Four strictly correlated electrons in a dot of 14 squares

In the continuous plane, the density ρ is constant on unit squares, listed with their lowest corners: A (2,0) 0.2, B (3,0) 0.15, C (4,0) 0.05, D (1,1) 0.3, E (2,1) 0.5, F (3,1) 0.4, G (0,2) 0.1, H (1,2) 0.4, J (2,2) 0.6, K (3,2) 0.45, L (1,3) 0.2, M (2,3) 0.35, P (3,3) 0.25, Q (3,4) 0.05. Pairs at distance d repel with w = 1/d. V is the least mean repulsion of any plan, a joint distribution of the 4 positions with density ρ.

Bounds on V are rounded outwards (lower ones down, upper ones up). Gaps come from the printed numbers.

With ∫rρ = (10.3, 8.9) and ∫r²ρ ≈ 53.267, the mean d² of a pair is at most (2/3)(53.267 − 185.3/4) = 4.628, which would need a fixed centre of mass. As w is falling and convex in d², V ≥ 2.789.

A plan on cell centres becomes a continuous one, with the same distances, when all particles slide together across their cells. This one gives V ≤ 3.486:
probability | cells | d² | repulsion, rounded
0.15 | AFJL | 2, 4, 10, 2, 8, 2 | 0.707 + 0.500 + 0.316 + 0.707 + 0.354 + 0.707 = 3.291
0.05 | AGJK | 8, 4, 5, 4, 9, 1 | 0.354 + 0.500 + 0.447 + 0.500 + 0.333 + 1.000 = 3.134
0.05 | BDJP | 5, 5, 9, 2, 8, 2 | 0.447 + 0.447 + 0.333 + 0.707 + 0.354 + 0.707 = 2.995
0.05 | BEHK | 2, 8, 4, 2, 2, 4 | 0.707 + 0.354 + 0.500 + 0.707 + 0.707 + 0.500 = 3.475
0.05 | BEJL | 2, 5, 13, 1, 5, 2 | 0.707 + 0.447 + 0.277 + 1.000 + 0.447 + 0.707 = 3.585
0.05 | CEGJ | 5, 20, 8, 5, 1, 4 | 0.447 + 0.224 + 0.354 + 0.447 + 1.000 + 0.500 = 2.972
0.2 | DFJP | 4, 2, 8, 2, 4, 2 | 0.500 + 0.707 + 0.354 + 0.707 + 0.500 + 0.707 = 3.475
0.05 | DFJQ | 4, 2, 13, 2, 9, 5 | 0.500 + 0.707 + 0.277 + 0.707 + 0.333 + 0.447 = 2.971
0.35 | EHKM | 2, 2, 4, 4, 2, 2 | 0.707 + 0.707 + 0.500 + 0.500 + 0.707 + 0.707 = 3.828

For a lower bound, take any plan and round each coordinate up or down at random, independently and without bias, to a mesh of spacing h. That adds a variance of h²/6 on average, so if w″ ≤ κ the repulsion rises by at most κh²/6 for each pair and axis, or 2κh² in all. Lowering 1/d to (3c² − d²)/(2c³) for d < c makes κ = 2/c³. Whatever the plan, each cell's weight goes equally to its corners, giving node occupations m. So for any potential u on the nodes, the rounded plan costs at least the mesh bound, Σmu + min(repulsion − Σu), minimized over all their configurations. For h = 1 and c = 2.1, with an optimal u rounded:
y = 0, x = 2, 3, 4, 5: m = 0.05, 0.0875, 0.05, 0.0125; u = 0.252, 0.306, 0.188, 0
y = 1, x = 1, 2, 3, 4, 5: m = 0.075, 0.25, 0.3125, 0.15, 0.0125; u = 0.34, 0.675, 0.729, 0.47, 0.135
y = 2, x = 0, 1, 2, 3, 4: m = 0.025, 0.2, 0.45, 0.4875, 0.2125; u = 0.15, 0.543, 0.888, 0.944, 0.638
y = 3, x = 0, 1, 2, 3, 4: m = 0.025, 0.175, 0.3875, 0.4125, 0.175; u = 0.116, 0.488, 0.804, 0.825, 0.554
y = 4, x = 1, 2, 3, 4: m = 0.05, 0.1375, 0.1625, 0.075; u = 0.239, 0.459, 0.443, 0.247
y = 5, x = 3, 4: m = 0.0125, 0.0125; u = 0.092, 0.004
Rounded down, Σmu is 2.6546 and the minimum is 0.1299, with particles at (3, 0), (1, 2), (3, 3) and (3, 3).

Finer meshes, with upper bounds from sliding plans across cells of side h (the best of which stands for V in gap/V), give
h | nodes | c | mesh bound | 2κh², rounded up | V ≥ | V ≤ | gap/V | time
1 | 25 | 2.1 | 2.784 | 0.432 | 2.352 | 3.486 | 35% | 0.05 s
1/2 | 77 | 1.7 | 3.062 | 0.204 | 2.858 | 3.270 | 13% | 1 s
1/3 | 157 | 1.6 | 3.121 | 0.109 | 3.012 | 3.238 | 7.0% | 17 s

Averages over the finest plan (uncertified):
one electron in | the others' centre | nearest neighbour
A, around (2.5, 0.5) | (2.6, 2.7) | 1.7
B, around (3.5, 0.5) | (2.4, 2.6) | 1.8
C, around (4.5, 0.5) | (2.4, 2.4) | 2.3
D, around (1.5, 1.5) | (2.9, 2.5) | 1.5
E, around (2.5, 1.5) | (2.6, 2.4) | 1.5
F, around (3.5, 1.5) | (2.2, 2.5) | 1.5
G, around (0.5, 2.5) | (2.9, 2.2) | 1.9
H, around (1.5, 2.5) | (3.0, 2.1) | 1.5
J, around (2.5, 2.5) | (2.5, 2.2) | 1.4
K, around (3.5, 2.5) | (2.3, 2.1) | 1.4
L, around (1.5, 3.5) | (2.9, 1.8) | 1.7
M, around (2.5, 3.5) | (2.6, 1.7) | 1.5
P, around (3.5, 3.5) | (2.3, 1.8) | 1.6
Q, around (3.5, 4.5) | (2.4, 2.0) | 2.1